Ten quantum particles joined as a tree with five leaves: bounds from springs

Ten distinguishable particles of mass 1 move in the two-dimensional continuum at zero total momentum. They are bonded along 1–2, 1–3, 1–5, 2–6, 2–8, 2–10, 3–4, 6–7, 8–9, and H = Σpᵢ²/2mᵢ + Σ_bonds v(r), with ħ = 1. Bound the ground-state energy E for v = −1/√r and v = r.

Bounds are rounded outwards (lower ones down, upper ones up), and the constants in their formulas in the safe direction. Percentages come from the printed numbers.

If the kinetic energy is at least Σap², with each p conjugate to its bond, then E is at least the sum of the lowest levels e(a) of ap² + v. The naive split divides each particle's 1/2m equally among its bonds. Any springs kr²/2 on the bonds give a split that wastes nothing: if their ground state has ⟨r²⟩ = D on a bond, then a = kD²/2 and p = Σₗ⟨rₗ·r⟩pₗ/⟨r²⟩ (optimized Hall–Post). In the tables D, a and e are rounded down in turn, and sums count each bond of a row. For k = 1 the normal modes' z = ω² solve (z − 2)(z² − 3z + 1)(z⁶ − 13z⁵ + 60z⁴ − 121z³ + 108z² − 41z + 5) = 0, and are 0.226, 0.382, 0.627, 0.773, 2, 2.29, 2.62, 3.68, 5.40, so Σω = ΣD ≈ 11.55.
bonds | naive a | D | a
1–2 | 1/6 + 1/8 = 7/24 | 1.16631 | 0.68013
1–3 | 1/6 + 1/4 = 5/12 | 1.25260 | 0.78450
1–5 | 1/6 + 1/2 = 2/3 | 1.32245 | 0.87443
2–6, 2–8 | 1/8 + 1/4 = 3/8 | 1.22561 | 0.75105
2–10 | 1/8 + 1/2 = 5/8 | 1.30056 | 0.84572
3–4 | 1/4 + 1/2 = 3/4 | 1.35474 | 0.91766
6–7, 8–9 | 1/4 + 1/2 = 3/4 | 1.35289 | 0.91515

For v = −1/√r, scaling gives e(a) ≥ −0.645655/a^(1/3). The best springs obey k ∝ 1/D^(5/4), solved by iteration (0.1 s) and rounded.
bond | naive e | e at k = 1 | tuned k | D | a | e
1–2 | −0.9736 | −0.73419 | 1 | 1.1904 | 0.7085 | −0.72425
1–3 | −0.8645 | −0.70007 | 0.84 | 1.3721 | 0.7907 | −0.69823
1–5 | −0.7391 | −0.67519 | 0.72 | 1.5450 | 0.8593 | −0.67913
2–6 (×2) | −0.8954 | −0.71031 | 0.89 | 1.3093 | 0.7628 | −0.70664
2–10 | −0.7552 | −0.68275 | 0.76 | 1.4807 | 0.8331 | −0.68618
3–4 | −0.7107 | −0.66442 | 0.66 | 1.6562 | 0.9051 | −0.66748
6–7 (×2) | −0.7107 | −0.66503 | 0.67 | 1.6394 | 0.9003 | −0.66866
Summing over bonds gives E ≥ −7.2553 (naive), −6.20730 (k = 1) and −6.20587 (tuned k). Parabolas α + 0.0881 kr²/2 that touch v lie above it, so envelope theory gives Σα + Σω ≤ −7.5690 + 10.2016 × √0.0881, and E ≤ −4.5409. A Gaussian with variances sD has ⟨H⟩ ≤ 2.5504/s − 8.4531/s^(1/4), so E ≤ −5.9546 at s = 1.28. Write it as exp(−ρ²/4s). Any function of this hyperradius ρ sees at most −0.56676∇² − 17.103/√ρ in 18 dimensions, the operator that reproduces those terms, so E ≤ −5.9871. On a tree, a product of two-body ground states has no cross terms, so E ≤ 9 e(1) ≤ −5.8108, as e(1) ≤ −0.645654.
Thus −6.20587 ≤ E ≤ −5.9871. Relative to the best upper bound, the three splits fall short by 21%, 3.7% and 3.7%, and the envelope misses by 24%. Tuning the springs closes under 1% of the gap left at k = 1.

For v = r, scaling gives e(a) ≥ 1.73721 a^(1/3). The best springs obey k ∝ 1/√D, solved by iteration (0.1 s) and rounded.
bond | naive e | e at k = 1 | tuned k | D | a | e
1–2 | 1.152 | 1.52774 | 1 | 1.17248 | 0.68735 | 1.53312
1–3 | 1.297 | 1.60219 | 0.96 | 1.27974 | 0.78611 | 1.60329
1–5 | 1.517 | 1.66122 | 0.92 | 1.37572 | 0.87059 | 1.65878
2–6 (×2) | 1.252 | 1.57909 | 0.97 | 1.24669 | 0.75380 | 1.58102
2–10 | 1.485 | 1.64283 | 0.93 | 1.34596 | 0.84239 | 1.64067
3–4 | 1.578 | 1.68815 | 0.91 | 1.41811 | 0.91502 | 1.68653
6–7 (×2) | 1.578 | 1.68661 | 0.91 | 1.41573 | 0.91195 | 1.68464
Summing over bonds gives E ≥ 12.689 (naive), 14.65353 (k = 1) and 14.65371 (tuned k). Parabolas α + 0.9 kr²/2 that touch v lie above it, so envelope theory gives Σα + Σω ≤ 5.313 + 11.205 × √0.9, and E ≤ 15.943. A Gaussian with variances sD has ⟨H⟩ ≤ 2.8011/s + 12.973 √s, so E ≤ 14.709 at s = 0.571. Functions of its hyperradius see at most −0.62247∇² + 3.1006 ρ in 18 dimensions, so E ≤ 14.700. On a tree, a product of two-body ground states has no cross terms, so E ≤ 9 e(1) ≤ 15.635, as e(1) ≤ 1.73722.
Thus 14.65371 ≤ E ≤ 14.700. Relative to the best upper bound, the three splits fall short by 14%, 0.32% and 0.31%, and the envelope misses by 8.5%. Tuning the springs closes under 1% of the gap left at k = 1.